An acceptor in a cubic valence band without spin–orbit coupling

The Luttinger parameters are γ₁ = 1, γ₂ = 0.3 and γ₃ = 0.4. With spin-1 matrices J, in effective atomic units, H = 1.1p² − 0.9Σ_a p_a²J_a² − 1.2Σ_(a<b) p_ap_b(J_aJ_b + J_bJ_a) − 1/r. Enclose E, the lowest level with F_z = L_z + J_z ≡ 0 mod 4 and even parity, in the 3D continuum.

Bounds, including intermediate ones, are rounded outwards (lower ones down, upper ones up), and each ε up to which W ≥ 0 is proved is rounded down; even an exact value may get a small safety margin. Gaps and percentages come from the printed numbers.

The bands' inverse masses are 0.4 and 2.2 along [001], and 0.2 and 2.6 along [111]. The kinetic energy is ½p·Gp for a 9×9 matrix G, whose symmetric choice has eigenvalues −0.8 (×3), 1 (×2), 1.6 (×3) and 4.6. The momenta commute, so 0.9iε_abc J_c can be added to G_ab for free, which makes them 0.1 (×5), 0.7 (×3) and 6.4.

The kinetic energy is at least 0.0495p², and the sector's lowest Coulomb level has n = 1, so E ≥ −1/(2·0.099·1²) ≥ −5.051. From above, the trial function e^(−λr) with nℓ, m, spin = 1s, 0, 0 has ⟨H⟩ = 0.5λ² − λ, and λ = 1 gives E ≤ −0.5.

To prove E ≥ ε, show that H − ε has no negative eigenvalue. For a share t of the kinetic energy, write H − ε = [t(p² + λ²)/2 − 1/r] + W. The bracket is diagonal in the Sturmians, which are Coulomb functions with the common exponent λ and ⟨1/r⟩ = 1. Its entries are tλn − 1, with n = radial nodes + ℓ + 1, so only the first few are negative. W is a sum of squares ‖Xψ‖². Projecting each Xψ on a few Sturmians can only lower it, and leaves a finite matrix (Bazley–Fox).

Take t = 0.09, λ = 7.2 and ε = −2.333, so that W = ½p·(G − 0.09)p + 0.0002. Drop the last term, which is positive. Let c₁ to c₁₀ be ψ's coefficients on (nℓ, m, spin) = (1s, 0, 0), (2s, 0, 0), (3s, 0, 0), (3d, 1, −1), (3d, 0, 0), (3d, −1, 1), (4s, 0, 0), (4d, 1, −1), (4d, 0, 0), (4d, −1, 1). The bracket is nonnegative on all others, and on these it gives
  −0.352c₁² + 0.296c₂² + 0.944c₃² + 0.944c₄² + 0.944c₅² + 0.944c₆² + 1.592c₇² + 1.592c₈² + 1.592c₉² + 1.592c₁₀².
Projected on n ≤ 3, the term in p·(G − t)p adds
  2.948(c₁ + (√2/3)c₂ − (√3/3)c₃ + (80√2/91)c₄ − (40√6/91)c₅ + (80√2/91)c₆ − (1/3)c₇ + 0.5076c₈ − (40/91)c₉ + 0.5076c₁₀)²
  + 3.276(c₂ − (√2/2)c₇ + (40√6/91)c₈ − (60√2/91)c₉ + (40√6/91)c₁₀)²
  + 0.6698(c₄ − 1.369c₅ − 0.03189c₆ + (√6/6)c₈ − 0.5588c₉ − 0.01302c₁₀)²
  + 1.850(c₅ − 0.5113c₆ + (√6/6)c₉ − 0.2087c₁₀)²
  + 0.1855(c₆ + (√6/6)c₁₀)²
  + 0.5582(c₈ − 1.369c₉ − 0.03189c₁₀)²
  + 1.542(c₉ − 0.5113c₁₀)²
  + 0.1546(c₁₀)².
The sum has the diagonal 2.60, 4.23, 1.93, 6.17, 7.47, 6.17, 3.56, 6.82, 8.12, 6.82. Eliminating c₁₀ down to c₁ gives the pivots 6.82, 4.65, 3.23, 1.98, 5.42, 3.44, 2.30, 1.08, 0.900, 0.0071. With no negative pivots, E ≥ −2.333.

Now every square is projected on n ≤ N + 1 and ℓ ≤ max ℓ + 1. The upper bound is Rayleigh–Ritz's on n ≤ N, with its own λ, and both are checked in interval arithmetic.
N | max ℓ | functions | λ | t | lower | upper | gap/binding | seconds, given λ
1 | 0 | 1 | 7 | 0.093 | −2.34 | −0.50 | 1.3 | 0.06
2 | 1 | 2 | 6.5 | 0.098 | −2.25 | −0.50 | 1.3 | 0.06
3 | 2 | 6 | 6 | 0.089 | −1.63 | −1.17 | 0.34 | 0.05
5 | 4 | 21 | 6 | 0.08 | −1.449 | −1.299 | 0.11 | 0.06
7 | 5 | 43 | 6 | 0.078 | −1.414 | −1.318 | 0.070 | 0.06
10 | 6 | 112 | 6 | 0.076 | −1.384 | −1.357 | 0.020 | 0.07
14 | 7 | 192 | 6 | 0.076 | −1.378 | −1.360 | 0.013 | 0.1
20 | 8 | 468 | 8 | 0.042 | −1.3714 | −1.3667 | 0.0034 | 0.6
24 | 9 | 600 | 6 | 0.076 | −1.3710 | −1.3668 | 0.0031 | 1
The binding energy obeys 1.3668 ≤ −E ≤ 1.3710, and relative gaps use its lower end. The earlier lower bounds fall short of the best upper one by 270% (G's least eigenvalue) and 71% (the worked projection).

Keeping only the lowest angular momenta, at N = 14 and the same λ, with t searched afresh:
max ℓ | its weight in ψ at N = 24 (uncertified) | lower | upper
0 | 0.7370 | −2.19 | −0.49
2 | 0.2287 | −1.50 | −1.22
4 | 0.0280 | −1.398 | −1.325

At N = 14 and λ = 6, a small t leaves more Sturmians with tλn < 1, and a large t makes W ≥ 0 fail sooner:
t | 1/(tλ) | W ≥ 0 is proved up to ε = | lower
0.008 | 20.8 | −0.144 | none found
0.02 | 8.33 | −0.360 | −1.400
0.04 | 4.17 | −0.720 | −1.382
0.076 | 2.19 | −1.368 | −1.378
0.087 | 1.92 | −1.566 | −1.567

The best Ritz function's moments (uncertified), with the first trial's in brackets, are ⟨1/r⟩ ≈ 2.73 (1.00), ⟨r⟩ ≈ 0.622 (1.50), ⟨p²⟩ ≈ 12.4 (1.00) and ⟨J_z²⟩ ≈ 0.219 (0).

Other levels, bounded the same way:
sector | level | lower | upper | level − E ≥ | ≤
F_z ≡ 1 mod 4, even | 1 | −1.3715 | −1.3666 | −0.0047 | 0.0044
F_z ≡ 1 mod 4, odd | 1 | −0.5380 | −0.5371 | 0.8288 | 0.8339
F_z ≡ 0 mod 4, odd | 1 | −0.5393 | −0.5338 | 0.8275 | 0.8372

Varying a factor on γ₂ and γ₃:
factor | binding at least | at most
0.3 | 0.5384 | 0.5386
0.6 | 0.6669 | 0.6672
0.9 | 1.0365 | 1.0373
1 | 1.3668 | 1.3710